Casimir bounds for Ni₄Cu₂ as an offset stack of two triangles

Sites 1, 2, 5, 6 are Ni²⁺ (s = 1); sites 3, 4 are Cu²⁺ (s = 1/2). H = Σ J Sᵢ·Sⱼ over 9 bonds (model values, cm⁻¹):
J = 60 on 2–4, 3–5
J = 40 on 1–3, 2–3, 4–5, 4–6
J = −10 on 3–4
J = 4 on 1–2, 5–6
Bound E₀, the lowest of its 324 energies, by splitting H into solvable pieces.

Bounds are rounded outwards (lower ones down, upper ones up). Gaps, the slack and its shares come from the printed numbers.

If H is a sum of pieces, E₀ is at least the sum of their lowest eigenvalues. S(A) sums the spins on the sites A, so S(A)² = Σ s(s+1) + 2Σ Sᵢ·Sⱼ. Two such spins of sizes a and b, coupled to c (written a ⊗ b → c), have S(A)·S(B) = [c(c+1) − a(a+1) − b(b+1)]/2. Images are under (1 6)(2 5)(3 4).

Minimizing each bond, E₀ ≥ −2×4×1×(1 + 1) − 4×40×(1/2)×(1 + 1) − 2×60×(1/2)×(1 + 1) − 10×(1/2)×(1/2) = −298.5. That would need S₂·S(1,3,4) = −2 − 2×1 = −4, below its minimum −3.

A star is a site with some of its neighbours. A linear program shares the couplings among stars:
  40 S₃·S(1,2,5) ≥ −40×(1/2)×(3 + 1) = −80; likewise S₄·S(2,5,6)
  4 S₂·S(1,4) ≥ −4×1×(3/2 + 1) = −10; likewise S₅·S(3,6)
  16 S₂·S₄ ≥ −16×(1/2)×(1 + 1) = −16; likewise S₃·S₅
  −10 S₃·S₄ ≥ −10×(1/2)×(1/2) = −2.5
Pairs in several pieces get their full J: 40 + 16 + 4 = 60 on 2–4 (and pairs equivalent by symmetry). So E₀ ≥ −2×80 − 2×10 − 2×16 − 2.5 = −214.5. No weights do better: ⟨Sᵢ·Sⱼ⟩ = −1.5 on 1–2, 5–6; −0.5 on 1–3, 2–3, 4–5, 4–6; −1 on 2–4, 3–5; 0.25 on 3–4 obeys all such inequalities at this energy. But it makes S(1,2,3)² = 4.75 + 2×(−1.5 − 2×0.5) = −0.25, below its minimum 0.75.

Adding triangles:
  36 S₃·S(1,2,5) ≥ −36×(1/2)×(3 + 1) = −72; likewise S₄·S(2,5,6)
  2 S(1,2,3)² ≥ 2×(1/2)×(3/2) = 1.5; likewise S(4,5,6)²
  24 S₂·S₄ ≥ −24×(1/2)×(1 + 1) = −24; likewise S₃·S₅
  −10 S₃·S₄ ≥ −10×(1/2)×(1/2) = −2.5
Pairs in several pieces get their full J: 36 + 4 = 40 on 1–3, 2–3; 36 + 24 = 60 on 2–4 (and pairs equivalent by symmetry). Subtract the squares' s(s+1) terms, 4×0.75 + 8×2 = 19. So E₀ ≥ −2×72 + 2×1.5 − 2×24 − 2.5 − 19 = −210.5. Bicliques such as S(1,4)·S(2,3) gain nothing.

S(A)², S(B)² and S(A)·S(B) commute, so mixed pieces are solvable too, bonded or not:
  16 S(2,5)·S(3,4) − 4 S(2,5)² is least at 2 ⊗ 1 → 1: 16×(−3) − 4×6 = −72
  24 S₃·S(1,2,5) + 2 S(1,2,5)² is least at 1/2 ⊗ 3 → 5/2: 24×(−2) + 2×12 = −24 [2 images]
  16 S₃·S(1,5) − 2 S(1,5)² is least at 1/2 ⊗ 2 → 3/2: 16×(−1.5) − 2×6 = −36 [2 images]
  4 S₂·S₄ ≥ −4×(1/2)×(1 + 1) = −4; likewise S₃·S₅
  −10 S₃·S₄ ≥ −10×(1/2)×(1/2) = −2.5
Pairs in several pieces get their full J: 24 + 16 = 40 on 1–3, 2–3; 4 − 4 = 0 on 1–5; 24 + 2×16 + 4 = 60 on 2–4; 2×4 − 8 = 0 on 2–5 (and pairs equivalent by symmetry). Subtract the squares' s(s+1) terms, −4×2 = −8. So E₀ ≥ −72 − 2×24 − 2×36 − 2×4 − 2.5 + 8 = −194.5.

Any state's mean energy bounds E₀ from above. A collinear state with 3, 4 down frustrates 1–2, 5–6 and gives −2×30 − 4×20 − 2.5 + 2×4 = −134.5. In a coupled state Sᵢ acts as gᵢS(A) (projection theorem), with g = 1 at first. Joining A to B adds the energy K times the product S(A)·S(B), where K = Σ J gᵢgⱼ over the bonds between them:
  Align S(1,2,5) to 3: g = 1/3, inner bonds 4×1 = 4.
  S(1,2,5) with S₃, 3 ⊗ 1/2 → 5/2: product (8.75 − 12 − 0.75)/2 = −2, K = 2×40×(1/3) + 60×(1/3) = 140/3, energy −280/3; g scales by (12 − 2)/8.75 = 8/7 and −1/7.
  S(1,2,3,5) with S₆, 5/2 ⊗ 1 → 7/2: product (15.75 − 8.75 − 2)/2 = 2.5, K = 4×(8/21) = 32/21, energy 80/21; g scales by (8.75 + 2.5)/15.75 = 5/7 and 2/7.
  S(1,2,3,5,6) with S₄, 7/2 ⊗ 1/2 → 3: product (12 − 15.75 − 0.75)/2 = −2.25, K = 60×(40/147) − 10×(−5/49) + 40×(40/147) + 40×(2/7) = 5830/147, energy −8745/98.
So E₀ ≤ 4 − 280/3 + 80/21 − 8745/98 < −174.75, with S = 3.

method | certified E₀ | relative gap to −182.15
9 bonds | ≥ −298.50 | 64%
+ 32 stars | ≥ −214.50 | 18%
+ 4 triangles | ≥ −210.50 | 16%
+ 3 bicliques | ≥ −210.50 | 16%
8 pieces as above | ≥ −194.50 | 6.8%
SDP, ⟨O†O⟩ ≥ 0 for O linear in the spins (9 moments, <0.1 s) | ≥ −334.43 | 84%
SDP, O quadratic (60 moments, <0.1 s) | ≥ −182.39 | 0.13%
collinear | ≤ −134.50 | 26%
coupled | ≤ −174.75 | 4.1%
diagonalization (blocks ≤ 21, <0.1 s) | −182.16 to −182.15 | 0

Uncertified ⟨Sᵢ·Sⱼ⟩, averaged over images, in the ground state (coupled state in brackets): 0.926 (0.976) on 1–2, −0.592 (−0.655) on 1–3, −0.598 (−0.639) on 2–3, −0.768 (−0.639) on 2–4, 0.218 (0.230) on 3–4. The last split's slack, −182.15 + 194.5 = 12.35, divides among its pieces by how far their means in that state (from unrounded correlations) exceed their minima:
piece | mean | minimum | share with images
16 S₃·S(1,5) − 2 S(1,5)² | −33.6 | −36 | 39%
16 S(2,5)·S(3,4) − 4 S(2,5)² | −67.56 | −72 | 36%
4 S₂·S₄ | −3.07 | −4 | 15%
24 S₃·S(1,2,5) + 2 S(1,2,5)² | −23.55 | −24 | 7%
−10 S₃·S₄ | −2.18 | −2.5 | 3%

Diagonalization finds S = 3 for the ground state. It puts other total spins, led by 2, above −173.94, so at least 8.21 cm⁻¹ higher.